A random-field ferromagnet on the square bilayer, repeating every 18 sites

The infinite square bilayer consists of the integer points (x, y, z) with z = 0 or 1, with metric R² = x² + y² + z². Spins σ = ±1 have H = −Σ J σσ′ − Σ η σ, with bonds on the pairs at R² = 1. The couplings have periods (3,0,0) and (0,3,0). A cell's sites are a (0,0,0), b (1,0,0), c (2,0,0), d (0,1,0), e (1,1,0), f (2,1,0), g (0,2,0), h (1,2,0), i (2,2,0), j (0,0,1), k (1,0,1), l (2,0,1), m (0,1,1), n (1,1,1), o (2,1,1), p (0,2,1), q (1,2,1), r (2,2,1). Two letters name a bond, which may cross into the next cell. Unless listed, J = 1 and η = 0.

Sample 1: η = −1 on k; η = 1 on a, e, n, r; η = −3 on o; η = −5 on d, m; η = 5 on j, l, p.
Sample 2: η = 1 on a, i, l; η = −2 on c, g, h, j; η = 2 on r; η = −3 on f; η = 3 on n, o, q; η = −5 on e.
Sample 3: η = −1 on l; η = −3 on i, m; η = 3 on h; η = −5 on j.
Sample 4: η = −1 on l; η = −2 on c, d, p; η = 2 on i, m, o; η = 3 on k, r; η = −4 on e; η = −5 on q; η = 5 on g, h, n.

Bound each sample's ground-state energy per cell, E₀, over all configurations of the infinite lattice.

Per cell, E = −S + 2W, where S is the sum of the strengths |J| and |η|, and W is that sum over the broken (positive) terms. A path of bonds between opposite fields, written [a…b], must break a bond or an end's field. If such paths are weighted so that those through each term add to at most its strength, their total weight is at most W. Those tried here repeat no letter and have at most 6 terms.

Sample 1 has S = 78. Its shortest candidates have 3 terms ([ad], [de], [jk], [jm], [kl], [kn], [lo], [mn], [mp], [no], [or]), and the best weights give W ≥ 8. Breaking ad, de, jm, lo, mp, or, k, n in every cell (a single letter is a field) would pay for these, but gives [agd] no break. Allowing up to 4, 5 terms (50, 161 candidates) gives 9, 12.
The certificate puts weight 1 on [ad], [de], [jm], [jk], [lo], [mp], [no], [dgp], [dfir], [lcfo], [mnqp], [morp]. So E₀ ≥ −78 + 2·12 = −54.
Setting σ = −1 only on d, m, o breaks ad, de, df, dg, fo, jm, lo, mn, mp, no, or, k, so W = 12 and E₀ = −54. The shortest paths proved 67% of W.

Sample 2 has S = 75. Its shortest candidates have 3 terms ([ac], [ag], [aj], [ci], [cl], [en], [fi], [fo], [gi], [hi], [hq], [jl]), and the best weights give W ≥ 6. Breaking en, fo, hq, a, i, l in every cell would pay for these, but gives [cir] no break. Allowing up to 4, 5 terms (57, 245 candidates) gives 10, 13.
The certificate puts weight 1 on [ag], [en], [fi], [fo], [hq], [clo], [gpq], [hir], [jpr], [jkn], [cajl], [ebkq], [edmn]. So E₀ ≥ −75 + 2·13 = −49.
Setting σ = −1 only on a, b, c, d, e, f, g, h, i breaks aj, bk, cl, dm, en, fo, gp, hq, ir, a, i, j, so W = 13 and E₀ = −49. The shortest paths proved 46% of W. A ground state can break terms with spare strength only at zero density, and here these are ab, ad, bc, bh, cf, ci, df, dg, ef, eh, gh, gi, jm, kl, lr, mo, mp, no, nq, or, qr, e, f, o.

Sample 3 has S = 60. Its shortest candidate has 3 terms ([hi]), and the best weights give W ≥ 1. Breaking hi in every cell would pay for it, but gives [hgi] no break. Allowing up to 4, 5 terms (2, 23 candidates) gives 2, 3.
The certificate puts weight 1 on [hi], [hgi], [hqnm]. So E₀ ≥ −60 + 2·3 = −54.
Setting σ = −1 on the whole cell breaks h, so W = 3 and E₀ = −54. The shortest paths proved 33% of W.

Sample 4 has S = 88. Its shortest candidates have 3 terms ([ci], [dg], [dm], [eh], [en], [gp], [hq], [kl], [kq], [lo], [lr], [mp], [nq], [pr], [qr]), and the best weights give W ≥ 12. Breaking ci, dg, dm, eh, en, hq, kq, nq, qr, l, p in every cell would pay for these, but gives [cfi] no break. Allowing up to 4 terms (78 candidates) gives 16.
The certificate puts weight 1 on [ci], [dg], [dm], [eh], [en], [gp], [hq], [kq], [lr], [mp], [nq], [qr], [cag], [ebk], [efo], [qpr]. So E₀ ≥ −88 + 2·16 = −56.
Setting σ = +1 on the whole cell breaks c, d, e, l, p, q, so W = 16 and E₀ = −56. The shortest paths proved 75% of W.

All this took 0.2 s, with the cell's paths already listed.